The order of the low levels of He₂H₂⁴⁺ (line, R = 0.8 bohr)

Two electrons move in the continuum around fixed nuclei: He(1), H(1), H(2) and He(2) lie on a line in that order, with spacing R, where R = 0.8. In atomic units Ĥ = h₁ + h₂ + 1/r₁₂, with h = −∇²/2 − 2/r_He(1) − 1/r_H(1) − 1/r_H(2) − 2/r_He(2). Energies omit the nuclear repulsion, 1/0.8 + 2·2/0.8 + 2·2/1.6 + 4/2.4 ≈ 10.417. The point group is D∞h, of whose rotations about the z axis only multiples of 45° are used to sort the states. Levels are numbered 1¹Σg⁺, 2¹Σg⁺, … in each sector. How much of their order can be proved?

Bounds are rounded outwards (lower ones down, upper ones up). Gaps come from the printed numbers.

The states of h below −0.81 are counted by the eigenvalues above 1 of its Birman–Schwinger kernel. Expanding that in 2024 Sturmians, with a bound on the rest, shows that eigenvalue number 32 is at most 0.969, so there are only 31: 6×σg + 5×σu + 4×πu + 2×πg + 2×δg + δu + φu. Gaussian orbitals |i⟩ approximate those, and 2×πu + 2×σg + πg + 2×σu + δg more allow for correlation. Bounds on their residuals prove h ≥ Σ eᵢ|i⟩⟨i| − 0.81(1 − P), where P projects on all 43. These are the main ones used below, with their radius about the centre of charge, their mean inverse distance from each kind of centre (which shows where they sit) and their e:

orbital | √⟨r²⟩ | ⟨1/r_He(1)⟩ | ⟨1/r_H(1)⟩ | e
1σg | 1.04 | 1.10 | 1.36 | −5.227
1σu | 1.28 | 1.34 | 1.03 | −4.602
2σg | 1.40 | 1.07 | 1.07 | −3.104
1πu | 1.55 | 0.64 | 0.79 | −2.683
3σg | 2.2 | 0.54 | 0.60 | −2.126
1πg | 2.0 | 0.61 | 0.60 | −1.965
2σu | 2.5 | 0.56 | 0.60 | −1.886
1δg | 2.4 | 0.44 | 0.49 | −1.593
2πu | 3.1 | 0.38 | 0.45 | −1.424
4σg | 3.2 | 0.45 | 0.46 | −1.421

Without repulsion a configuration has its bare energy, the sum of its e. A state with an electron outside P is only known to lie above −5.227 − 0.81 = −6.037, a ceiling on every bound from these orbitals. Bazley's projection restores part of the repulsion: by Cauchy–Schwarz, 1/r₁₂ is at least the operator that is (Q r₁₂ Q)⁻¹ on a set Q of configurations and 0 elsewhere, so that replacement lowers every level. Here Q holds all 1849 products, and the true Ĥ in the same space gives upper bounds (57 s). Each gap is relative to the level's distance below the one-electron ion at −5.225.

level | leading configuration (uncertified) | its bare energy | lower | upper | gap
1¹Σg⁺ | (1σg)² 92% | −5.227 − 5.227 = −10.454 | −9.599 | −9.569 | 0.69%
1³Σu⁺ | 1σg 1σu 99% | −5.227 − 4.602 = −9.829 | −9.270 | −9.262 | 0.20%
1¹Σu⁺ | 1σg 1σu 96% | −5.227 − 4.602 = −9.829 | −8.717 | −8.642 | 2.2%
2¹Σg⁺ | (1σu)² 84% | −4.602 − 4.602 = −9.204 | −8.337 | −8.278 | 1.9%
1³Σg⁺ | 1σg 2σg 98% | −5.227 − 3.104 = −8.331 | −7.663 | −7.646 | 0.70%
3¹Σg⁺ | 1σg 2σg 88% | −5.227 − 3.104 = −8.331 | −7.381 | −7.297 | 4.1%
1³Πu | 1σg 1πu 98% | −5.227 − 2.683 = −7.910 | −7.311 | −7.300 | 0.53%
1¹Πu | 1σg 1πu 95% | −5.227 − 2.683 = −7.910 | −7.221 | −7.198 | 1.2%
2³Σu⁺ | 1σu 2σg 97% | −4.602 − 3.104 = −7.706 | −7.091 | −7.075 | 0.86%
2³Σg⁺ | 1σg 3σg 97% | −5.227 − 2.126 = −7.353 | −6.876 | −6.867 | 0.55%
2¹Σu⁺ | 1σu 2σg 75% | −4.602 − 3.104 = −7.706 | −6.854 | −6.788 | 4.2%
4¹Σg⁺ | 1σg 3σg 94% | −5.227 − 2.126 = −7.353 | −6.841 | −6.819 | 1.4%
1¹Πg | 1σu 1πu 53% | −4.602 − 2.683 = −7.285 | −6.794 | −6.788 | 0.38%
1³Πg | 1σu 1πu 58% | −4.602 − 2.683 = −7.285 | −6.763 | −6.756 | 0.46%
3³Σu⁺ | 1σg 2σu 93% | −5.227 − 1.886 = −7.113 | −6.671 | −6.661 | 0.70%
3¹Σu⁺ | 1σg 2σu 71% | −5.227 − 1.886 = −7.113 | −6.622 | −6.595 | 2.0%
2³Πg | 1σg 1πg 56% | −5.227 − 1.965 = −7.192 | −6.611 | −6.593 | 1.3%
2¹Πg | 1σg 1πg 48% | −5.227 − 1.965 = −7.192 | −6.528 | −6.489 | 3.1%
1³Δg | 1σg 1δg 96% | −5.227 − 1.593 = −6.820 | −6.392 | −6.378 | 1.2%
1¹Δg | 1σg 1δg 95% | −5.227 − 1.593 = −6.820 | −6.389 | −6.374 | 1.3%
3³Σg⁺ | 1σg 4σg 92% | −5.227 − 1.421 = −6.648 | −6.288 | −6.275 | 1.2%
2³Πu | 1σg 2πu 93% | −5.227 − 1.424 = −6.651 | −6.287 | −6.276 | 1.0%

The same calculation puts every other level at −6.268 or above, so exactly 7·1 + 4·2 + 6·3 + 5·6 = 63 states lie lower, counting each level's spin and spatial degeneracy. The proved order is 1¹Σg⁺ < 1³Σu⁺ < 1¹Σu⁺ < 2¹Σg⁺ < 1³Σg⁺ < {3¹Σg⁺, 1³Πu} < 1¹Πu < 2³Σu⁺ < 2³Σg⁺ < {2¹Σu⁺, 4¹Σg⁺, 1¹Πg} < 1³Πg < 3³Σu⁺ < {3¹Σu⁺, 2³Πg} < 2¹Πg < {1³Δg, 1¹Δg} < {3³Σg⁺, 2³Πu}, with chains of overlapping enclosures in braces. Within braces, 4¹Σg⁺ lies below 1¹Πg. Repulsion puts 2³Σg⁺ below 2¹Σu⁺, although 1σg 3σg starts 0.353 above 1σu 2σg.

Separate Temple–Lehmann bounds with correlated Gaussians narrow 1¹Σg⁺ to [−9.5721779, −9.5721659], 1³Σu⁺ to [−9.26322806, −9.26322302] and 1¹Σu⁺ to [−8.6495373, −8.6495197].

Where one configuration makes up at least half of both a triplet and a singlet of the same symmetry, the best of these enclosures test Hund's rule. The means are those of the pure configuration in each spin:

configuration | levels | ⟨r₁₂⟩ | ⟨1/r₁₂⟩ | singlet − triplet | lower level
1σg 1σu | 1³Σu⁺, 1¹Σu⁺ | 1.94, 1.03 | 0.580, 1.29 | [0.61368572, 0.61370836] | triplet
1σg 2σg | 1³Σg⁺, 3¹Σg⁺ | 1.64, 1.49 | 0.707, 1.06 | [0.265, 0.366] | triplet
1σg 1πu | 1³Πu, 1¹Πu | 1.83, 1.63 | 0.637, 0.789 | [0.079, 0.113] | triplet
1σu 2σg | 2³Σu⁺, 2¹Σu⁺ | 2.00, 1.38 | 0.644, 1.05 | [0.221, 0.303] | triplet
1σg 3σg | 2³Σg⁺, 4¹Σg⁺ | 2.27, 2.24 | 0.507, 0.577 | [0.026, 0.057] | triplet
1σu 1πu | 1³Πg, 1¹Πg | 1.89, 1.86 | 0.618, 0.683 | [−0.038, −0.025] | singlet
1σg 2σu | 3³Σu⁺, 3¹Σu⁺ | 2.52, 2.50 | 0.488, 0.572 | [0.039, 0.076] | triplet
1σg 1δg | 1³Δg, 1¹Δg | 2.47, 2.46 | 0.466, 0.479 | [−0.011, 0.018] | undecided